Order of two Bloch levels at k = (0, 1/2, 1) in a rhombohedral lattice with space group R3̄m

A particle in the infinite continuum has H = −∇² + V, with

V = 0.5 C₁
C₁ = cos(x + z) + cos(y − z) + cos(x − y − z)

The coordinates are the phases bᵢ·r of the conventional cell's reciprocal basis, so ∇² = ∂x² + ∂x∂y + ∂y² + 0.25∂z², with energies in units of ħ²b₁²/2m. Reciprocal vectors G = (h, j, l) have integer entries with j + l − h divisible by 3, and |G|² = h² + hj + j² + 0.25l².

At Bloch vector k = (0, 1/2, 1), sector A is even under (x, y, z) → (−x + y, y, z), and odd under (−x, −y, −z). Sector B is even under (−x + y, y, z) and (−x, −y, −z). Bound their lowest levels, E_A and E_B, and Δ = E_B − E_A.

Bounds are rounded outwards (lower ones down, upper ones up). Percentages, and bounds on Δ for this V, come from the printed numbers.

Term by term, V ≥ v = −(0.5×3) = −1.5.

Sector A has symmetrized waves of kinetic energy 0.5, 1.25, 2, …, of which seven are needed.

function | kinetic energy t | mean square
f₁ = sin(y/2 + z) | 0.5 | 1/2
f₂ = sin(y/2 − 2z) | 1.25 | 1/2
f₃ = sin(x − 3y/2 + z) − sin(x + y/2 − z) | 2 | 1
f₄ = sin(3y/2) | 2.25 | 1/2
f₅ = sin(x − 3y/2 − 2z) − sin(x + y/2 + 2z) | 2.75 | 1
f₆ = cos(x − y/2) sin 3z | 3 | 1/4
f₇ = sin(3y/2 − 3z) | 4.5 | 1/2

C₁f₁ = −(1/2) f₂ + (1/2) f₄ − (1/2) f₅
Vf₁ = −0.25 f₂ + 0.25 f₄ − 0.25 f₅
C₁f₂ = −(1/2) f₁ − (1/2) f₃ − f₆ + (1/2) f₇
Vf₂ = −0.25 f₁ − 0.25 f₃ − 0.5 f₆ + 0.25 f₇

So f₁ has energy θ = 0.5, and squared couplings (after normalization) w₂ = 0.25² = 0.0625, w₄ = 0.25² = 0.0625 and w₅ = 0.25²×2 = 0.125. Orthogonal to f₁ and f₂, H ≥ t + v ≥ 2 − 1.5 = 0.5. So E = 0.169 is a lower bound if the Schur complement of H − E on f₁ and f₂ is nonnegative. Each other function lowers that by at most the product of its couplings over t + v − E, which leaves 1/2 × [[a, b], [b, c]], with
a = 0.331 − 0.0625/0.581 − 0.125/1.081 ≥ 0.1077
c = 1.081 − 0.125/0.331 − 0.125/1.331 − 0.0625/2.831 ≥ 0.5873
b = −0.25
As a > 0 and ac ≥ b², E_A ≥ 0.169. From above, f₁ + u f₂ has energy (0.5 − 0.5 u + 1.25 u²)/(1 + u²), and u = 0.3 gives E_A ≤ 0.425.

Sector B starts at t = 0.5, 0.75, 1.25, …, of which seven are needed.

function | t | mean square
g₁ = cos(y/2 + z) | 0.5 | 1/2
g₂ = cos(x − y/2) | 0.75 | 1/2
g₃ = cos(y/2 − 2z) | 1.25 | 1/2
g₄ = cos(x − 3y/2 + z) + cos(x + y/2 − z) | 2 | 1
g₅ = cos(3y/2) | 2.25 | 1/2
g₆ = cos(x − 3y/2 − 2z) + cos(x + y/2 + 2z) | 2.75 | 1
g₇ = cos(2x − 3y/2 − z) + cos(2x − y/2 + z) | 3.5 | 1

C₁g₁ = g₂ + (1/2) g₃ + (1/2) g₅ + (1/2) g₆
Vg₁ = 0.5 g₂ + 0.25 g₃ + 0.25 g₅ + 0.25 g₆
C₁g₂ = g₁ + (1/2) g₄ + (1/2) g₇
Vg₂ = 0.5 g₁ + 0.25 g₄ + 0.25 g₇

Here θ = 0.5, and w₂ = 0.5² = 0.25, w₃ = 0.25² = 0.0625, w₅ = 0.25² = 0.0625 and w₆ = 0.25²×2 = 0.125. Keeping g₁ and g₂, with E = −0.39 below 1.25 − 1.5:
a = 0.89 − 0.0625/0.14 − 0.0625/1.14 − 0.125/1.64 ≥ 0.312
c = 1.14 − 0.125/0.89 − 0.125/2.39 ≥ 0.947
b = 0.5
As a > 0 and ac ≥ b², E_B ≥ −0.39. From above, g₁ + u g₂ has energy (0.5 + u + 0.75 u²)/(1 + u²), and u = −0.78 gives E_B ≤ 0.11.

So far −0.815 ≤ Δ ≤ −0.059, which already puts B lower. Now let P project on a sector's n functions of least kinetic energy, listed above or not. Ritz's upper bound ignores the rest. Schur's lower bound keeps the couplings to them, but lowers V to −1.5 among them. Aronszajn's lowers W = V + 1.5 ≥ 0 to WP(PWP)⁻¹PW, and also bounds the second level, which Temple's inequality needs.

sector | n | Ritz (upper) | Schur | Aronszajn | Temple | (upper − best lower)/splitting | time
A | 1 | 0.50 | −0.34 | −0.30 | no bound | 215% | 5 ms
A | 3 | 0.42 | 0.19 | 0.23 | −0.12 | 51% | 4 ms
A | 7 | 0.3372 | 0.3312 | 0.3315 | 0.3128 | 1.5% | 5 ms
A | 17 | 0.33340 | 0.33308 | 0.33308 | 0.33100 | 0.086% | 5 ms
A | 38 | 0.33313742 | 0.33313694 | 0.33313695 | 0.33313003 | 0.00013% | 9 ms
B | 1 | 0.50 | −0.95 | −0.78 | no bound | 345% | 5 ms
B | 3 | 0.08 | −0.17 | −0.12 | −0.52 | 54% | 5 ms
B | 7 | −0.019 | −0.050 | −0.047 | −0.088 | 7.5% | 6 ms
B | 16 | −0.03779 | −0.03830 | −0.03828 | −0.04055 | 0.13% | 6 ms
B | 36 | −0.0381989 | −0.0382001 | −0.0382000 | −0.0382106 | 0.00030% | 8 ms

Hence −0.37133742 ≤ Δ ≤ −0.37133585, and B is lower. Among all the levels at this k (uncertified), E_A is band 2 and E_B is band 1.

First-order perturbation theory gives Δ = 0, missing the splitting. Second order gives 0.5 − 0.0625/0.75 − 0.0625/1.75 − 0.125/2.25 ≈ 0.3254 for A, which is provably too low, by about 2.1% of |Δ|. For B it gives 0.5 − 0.25/0.25 − 0.0625/0.75 − 0.0625/1.75 − 0.125/2.25 ≈ −0.6746, which is provably too low, by about 171% of |Δ|.

With λV in place of V, the two unrounded second-order sums predict Δ ≈ −λ².

λ | predicted | certified Δ
−1 | −1.00 | [−0.372, −0.371]
0.25 | −0.0625 | [−0.0514, −0.0513]
0.5 | −0.250 | [−0.152, −0.151]
1 | −1.00 | [−0.372, −0.371]
2 | −4.00 | [−0.782, −0.781]
4 | −16.0 | [−1.40, −1.39]